Free energy of the Ising model with couplings of both signs on the square lattice with two types of bond

The infinite square lattice has a site at each integer (x,y). Sites that differ by (1,0) share a bond of type 1, and those that differ by (0,1) share a bond of type 2. Each site has a spin + or −, and δᵢⱼ is 1 for equal spins and 0 otherwise. The Boltzmann weight has a factor (1/8)^δᵢⱼ for each bond of type 1 and (3/2)^δᵢⱼ for each bond of type 2. Up to a shift of the energy's zero, that is H = −ΣJσᵢσⱼ with βJ₁ = −1.040 and βJ₂ = 0.203. Bound κ = lim Z^(1/N), where Z sums these weights on a rectangle of N sites with free boundaries. The free energy per site is −kT ln κ.

Bounds are rounded outwards (lower ones down, upper ones up), and the gaps between them come from the printed numbers.

Let λₙ and μₙ be the growth factors of Z per row on an open strip and on a cylinder, with rows of n sites along y. Building Z column by column instead uses a matrix S that is symmetric, because the weights are mirror symmetric. It is also positive semidefinite, by Schur's product theorem, since the matrix of weights along a bond of a row is. Rayleigh's principle for S, with half of a strip as trial vector, gives κ^(n−m) ≥ λₙ/λₘ for any m < n, and tr Sⁿ gives κⁿ ≤ μₙ (Calkin–Wilf).

Each growth factor is the top eigenvalue of a transfer matrix T. Rows equivalent under spatial symmetry or exchanging + with − form one class. Entry (i, j) sums the weights of all rows of class j that can follow one of class i.

Strip of 1, on + alone: λ₁ = 9/8.
Strip of 2, on ++, +−: 128T = [195 32; 48 130], so λ₂ = (325 + √10369)/256 ≈ 1.6673.
Cylinder of 2, joined both ways round, on ++, +−: 256T = [585 64; 144 260], so μ₂ = (845 + √142489)/512 ≈ 2.3877.
Strip of 3, on +++, ++−, +−+: 2048T = [4617 864 288; 648 3510 288; 648 864 2052] maps (41, 19, 14) to (209745, 97290, 71712), so 209745/41 ≤ 2048λ₃ ≤ 71712/14. Numerically, λ₃ ≈ 2.4985.
Cylinder of 3, on +++, ++−: 4096T = [13851 2592; 1944 7884] has the characteristic factor x² − 21735x + 104162436, so μ₃ ≈ 3.5647.
Strip of 4, on ++++, +++−, ++−+, ++−−, +−+−, +−−+: 32768T = [110619 18720 12480 2304 1024 1536; 14040 76050 3072 9360 4160 6240; 14040 4608 50700 9360 4160 6240; 3456 18720 12480 73746 1024 1536; 3456 18720 12480 2304 32776 1536; 3456 18720 12480 2304 1024 49164] maps (28, 12, 8, 9, 5, 6) to (3456884, 1472776, 996496, 1099298, 615080, 742088), so 1099298/9 ≤ 32768λ₄ ≤ 996496/8. Numerically, λ₄ ≈ 3.7638.
Cylinder of 4, on ++++, +++−, ++−−, +−+−: 65536T = [331857 74880 9216 2048; 42120 161316 37440 8320; 10368 74880 152100 2048; 10368 74880 9216 65552] maps (47, 12, 7, 5) to (16570591, 4219112, 2460796, 1778128), so 2460796/7 ≤ 65536μ₄ ≤ 1778128/5. Numerically, μ₄ ≈ 5.3780.

Each eigenvalue lies between a Rayleigh quotient and the largest ratio (Tv)ᵢ/vᵢ of a positive vector (Collatz–Wielandt), and what follows uses those enclosures unrounded, or the exact values. The table skips some odd n, takes the best m, and gives the least gap so far in ln κ over the estimated entropy, Δ ≈ 0.091 per site.
n | m | κ ≥ | κ ≤ | gap/Δ | time
2 | 1 | 1.4820 | 1.5453 | 46% | <0.01 s
3 | 2 | 1.4985 | 1.5276 | 21% | <0.01 s
4 | 3 | 1.5063 | 1.5229 | 12% | <0.01 s
5 | 4 | 1.5110 | 1.5212 | 7.4% | <0.01 s
6 | 5 | 1.5140 | 1.5205 | 4.7% | <0.01 s
8 | 7 | 1.5173 | 1.5200 | 2.0% | <0.01 s
10 | 9 | 1.5188 | 1.5199 | 0.80% | <0.01 s
12 | 11 | 1.51940 | 1.51982 | 0.30% | 0.03 s
14 | 13 | 1.51964 | 1.51981 | 0.12% | 0.2 s
16 | 15 | 1.519742 | 1.519805 | 0.046% | 0.8 s

Strips and cylinders with rows along x give 1.504 ≤ κ ≤ 1.526 up to n = 10.

Altogether 0.418540 ≤ ln κ ≤ 0.418583. With all weights raised to the powers 1 ∓ 0.02, μ₁₆ gives κ ≤ 1.510028 and κ ≤ 1.529951. As ln κ is convex in that power, chords to κ ≥ 1.519742 bound its slope, the mean log weight per site: 0.320 ≤ ⟨ln w⟩ ≤ 0.335. So the entropy has 0.083 ≤ ln κ − ⟨ln w⟩ ≤ 0.099.